The magnetization curve of the spin-1 Heisenberg chain with pendant triangles

Each cell n ∈ ℤ has spins aₙ, bₙ and cₙ of length 1 (ħ = 1), and

H = H₀ − h Sᶻ_total, with H₀ = Σₙ [aₙ·aₙ₊₁ + 2 (aₙ·bₙ + aₙ·cₙ) + 0.5 bₙ·cₙ].

Bound M, the ground state's Sᶻ per cell, for h ≥ 0.

Bounds on energies, M and h are rounded outwards (lower ones down, upper ones up). Widths come from the printed bounds.

Let e(h) be the ground-state energy per cell. At h = 6, the translates of

K = a₁·a₂ + 2 a₁·b₁ + 2 a₁·c₁ + 0.5 b₁·c₁ − 5.25 aᶻ₁ − 0.75 aᶻ₂ − 6 bᶻ₁ − 6 cᶻ₁

add up to H. The lowest sectors of K begin at −13.467 for total Sᶻ = 1 (16 states), −14.5645 for 2 (10), −14.285 for 3 (4) and −12.5 for 4 (1). So e(6) ≥ −14.565.

Below, L ≤ e comes in the same way from clusters of up to seven spins, with optimized weights. These are separate certificates, which are not printed, and L(6) = −14.227 improves on the bound from K. A matrix-product state with ⟨H₀⟩ ≤ ε and magnetization m (both rounded safely) gives e ≤ U = ε − hm, rounded up. Reversing all spins shows that M ≥ 0 for h > 0. A ground state at h is a trial state at h′, so (h′ − h)M ≤ U(h) − L(h′), and the best h′ on each side gives the last column. A cluster certificate proves M = 3 for h > 9.124.

h | ε | m | U | L | proved M
0 | −6.0555 | 0 | −6.0555 | −6.167 | within ±0.57
0.75 | −5.7661 | 0.7932 | −6.361 | −6.481 | 0.25 to 1.10
1.5 | −5.5861 | 1 | −7.0861 | −7.185 | 0.80 to 1.25
2.25 | −5.2205 | 1.1781 | −7.8712 | −8.017 | 0.92 to 1.50
3 | −4.6488 | 1.3979 | −8.8425 | −8.995 | 1.10 to 1.68
3.75 | −4.0664 | 1.5707 | −9.9565 | −10.126 | 1.29 to 1.87
4.5 | −3.338 | 1.7472 | −11.2004 | −11.355 | 1.47 to 2.02
5.25 | −2.4506 | 1.9292 | −12.5789 | −12.749 | 1.63 to 2.20
6 | −1.4641 | 2.1045 | −14.0911 | −14.227 | 1.82 to 2.36
6.75 | −0.3069 | 2.286 | −15.7374 | −15.889 | 2.01 to 2.51
7.5 | 1.0136 | 2.4713 | −17.5211 | −17.617 | 2.19 to 2.69
8.25 | 2.4508 | 2.6538 | −19.443 | −19.556 | 2.43 to 2.80
9 | 4.4014 | 2.879 | −21.5096 | −21.543 | 2.60 to 2.99
9.75 | 5.5 | 3 | −23.75 | −23.75 | 3

The trial magnetization rises at every step of this grid until it saturates.

At h = 4.5, the rows 3 and 6 give (−8.995 + 11.2004)/1.5 ≤ M ≤ (−11.2004 + 14.227)/1.5. That interval depends on the cluster (a run of sites in the order a₁, b₁, c₁, a₂, …) as follows. The row a₁…a₂ beats the −14.565 of K on the same cluster, because K has simple weights in place of the optimal ones.

best of up to three clusters of each length, by the sum of both L | L(3) | L(6) | M(4.5) | width, as a part of saturation | time
a₁…a₂ | −9.303 | −14.558 | 1.26 to 2.24 | 33% | 0.06 s
a₁…b₂ | −9.303 | −14.532 | 1.26 to 2.23 | 32% | 0.1 s
a₁…c₂ | −9.216 | −14.50001 | 1.32 to 2.20 | 29% | 0.1 s
first table (up to 7 spins) | −8.995 | −14.227 | 1.47 to 2.02 | 18% | 0.4 s

The rounded table can't prove an exactly flat plateau, but it limits how wide one can be. A state of magnetization M has ⟨H₀⟩ ≥ L + hM for every row of the first table. To be a ground state it must lie at or below every trial energy, which is possible only between the fields listed here for chosen values of M.

M | ⟨H₀⟩ ≥ | lowest h | highest h
0 | −6.167 | 0 | (−5.7661 + 6.167)/0.7932 ≤ 0.51
1 | −5.685 | (−5.685 + 5.7661)/(1 − 0.7932) ≥ 0.39 | (−4.6488 + 5.685)/(1.3979 − 1) ≤ 2.61
2 | −2.227 | (−2.227 + 3.338)/(2 − 1.7472) ≥ 4.39 | (−0.3069 + 2.227)/(2.286 − 2) ≤ 6.72